Is there a gap in a chain of 4 species with biased exchange?

Each site of an infinite chain has the states |0⟩, |1⟩, |2⟩, |3⟩, and H = Σhᵢ, where hᵢ acts on 2 consecutive sites as P₁ + P₂ + P₃ + P₄ + P₅, with orthogonal projectors on
P₁: |01⟩ − 2|10⟩
P₂: |02⟩ − 2|20⟩
P₃: |03⟩ − 4|30⟩
P₄: |12⟩ − 2|21⟩
P₅: |13⟩ − 2|31⟩
Bound Δ, the infimum of the positive spectrum over all finite defects and domain walls between zero-energy states.

All bounds are rounded outwards (lower ones down, upper ones up). The percentage after “at least” comes from the printed bounds, and is rounded down.

The moves conserve the counts N(1), N(2) and N(3). Up to period 3, the repeating patterns on which no term acts are 0, 1, 2, 3, 23, 223 and 233.

Upper bounds. H maps a finite defect in such patterns only to other shapes and positions of it, and any positive level among these is at least Δ (z is the Bloch phase per step, tried at ±1). A search of hundreds of defects for low levels gave these examples:
- …000 3 000… only hops, in steps of 1. On it 17H = 17 − 4z − 4z⁻¹. At z = 1 this is 9/17.
- …000 1 000… only hops, in steps of 1. On it 5H = 5 − 2z − 2z⁻¹. At z = 1 this is 1/5.

On 3 sites, h₁+h₂ splits the strings on which it acts into connected classes:
001 010 100 (and 9 more with this spectrum): [[1,−2,0], [−2,5,−2], [0,−2,4]]/5, eigenvalues 0, 3/5, 7/5
003 030 300 (and 1 more with this spectrum): [[1,−4,0], [−4,17,−4], [0,−4,16]]/17, eigenvalues 0, 13/17, 21/17
012 021 102 120 201 210: [[2,−2,−2,0,0,0], [−2,5,0,0,−2,0], [−2,0,5,−2,0,0], [0,0,−2,5,0,−2], [0,−2,0,0,5,−2], [0,0,0,−2,−2,8]]/5, eigenvalues 0, 3/5 (×2), 7/5 (×2), 2
013 031 103 130 301 310: [[34,−34,−34,0,0,0], [−34,73,0,0,−20,0], [−34,0,73,−20,0,0], [0,0,−20,97,0,−34], [0,−20,0,0,97,−34], [0,0,0,−34,−34,136]]/85, characteristic polynomial x(x − 2)(425x² − 850x + 393)², eigenvalues 0, (85 − 4√34)/85 (×2), (85 + 4√34)/85 (×2), 2
023 203 230: [[17,−34,0], [−34,73,−20], [0,−20,80]]/85, characteristic polynomial x(85x² − 170x + 81), eigenvalues 0, (85 − 2√85)/85, (85 + 2√85)/85
032 302 320: [[5,−20,0], [−20,97,−34], [0,−34,68]]/85, characteristic polynomial x(85x² − 170x + 69), eigenvalues 0, (85 − 4√85)/85, (85 + 4√85)/85

Lower bounds. Let εₘ be the least nonzero level of m consecutive terms with open ends. Terms more than 1 apart commute, so their products are ≥ 0, and ‖h‖ ≤ 1. Squaring the block and adding its translates, as Knabe did, then gives Δ ≥ (mεₘ − 1)/(m − 1). Gosset and Mozgunov's weights j(m + 1 − j) on the terms give (35/32)(ε₅ − 1/7) at m = 5. A semidefinite program also finds a γ for which H² − γH splits into positive m-term pieces and positive distant products, so Δ ≥ γ.
m | largest matrix | εₘ ≥ | in the class of | Knabe | Gosset–Mozgunov | unknowns in the program | γ | seconds
2 | 6 | 0.5661 | 032 | 0.1322 | 0.1322 | 5 | 0.199999 | 0.05
3 | 12 | 0.4098 | 0322 | 0.1147 | 0.1525 | – | not run | 0.03
4 | 30 | 0.3368 | 03222 | 0.115 | 0.162 | – | not run | 0.08
5 | 90 | 0.2966 | 032222 | 0.120 | 0.168 | – | not run | 0.3

A short certificate, checked exactly, is M = {h₁,h₂} + ΣᵢΣ_P aᵢ(P) Pᵢ ≥ 0, where h = ΣP:
projector | a₁, a₂ | 1 − Σa
P₁, P₂, P₄, P₅ | 2/5, 2/5 | 1/5
P₃ | 1/2, 3/10 | 1/5
The anticommutators have total weight 1 at distance 1, as in H², and farther terms commute and have products ≥ 0. So the translates of M add up to at most H² − (1/5)H, and Δ ≥ 1/5. On each class of connected states on which a term acts, M is
001 010 100 (and 9 more with this spectrum): [[2,−6,4], [−6,18,−12], [4,−12,8]]/25, eigenvalues 0 (×2), 28/25
003 030 300 (and 1 more with this spectrum): [[51,−244,160], [−244,1221,−980], [160,−980,1360]]/2890, eigenvalues 0, 0.112, 0.799
012 021 102 120 201 210: [[6,−8,−8,4,4,0], [−8,18,4,0,−14,4], [−8,4,18,−14,0,4], [4,0,−14,18,4,−20], [4,−14,0,4,18,−20], [0,4,4,−20,−20,48]]/25, eigenvalues 0 (×3), 28/25 (×2), 14/5
013 031 103 130 301 310: [[204,−224,−224,80,80,0], [−224,377,136,0,−300,80], [−224,136,367,−260,0,80], [80,0,−260,628,136,−728], [80,−300,0,136,788,−728], [0,80,80,−728,−728,1632]]/850, eigenvalues 0, 0.0682, 0.107, 0.828, 0.896, …
023 203 230: [[68,−156,80], [−156,367,−220], [80,−220,240]]/850, characteristic polynomial x(72250x² − 57375x + 5022), eigenvalues 0, 0.100, 0.694
032 302 320: [[25,−140,80], [−140,788,−456], [80,−456,272]]/850, characteristic polynomial x(14450x² − 18445x + 138), eigenvalues 0, 0.00753, 1.27

The certificate meets the last defect's level, so Δ = 1/5 exactly. The level ε₅ exceeds Δ by at least 48%.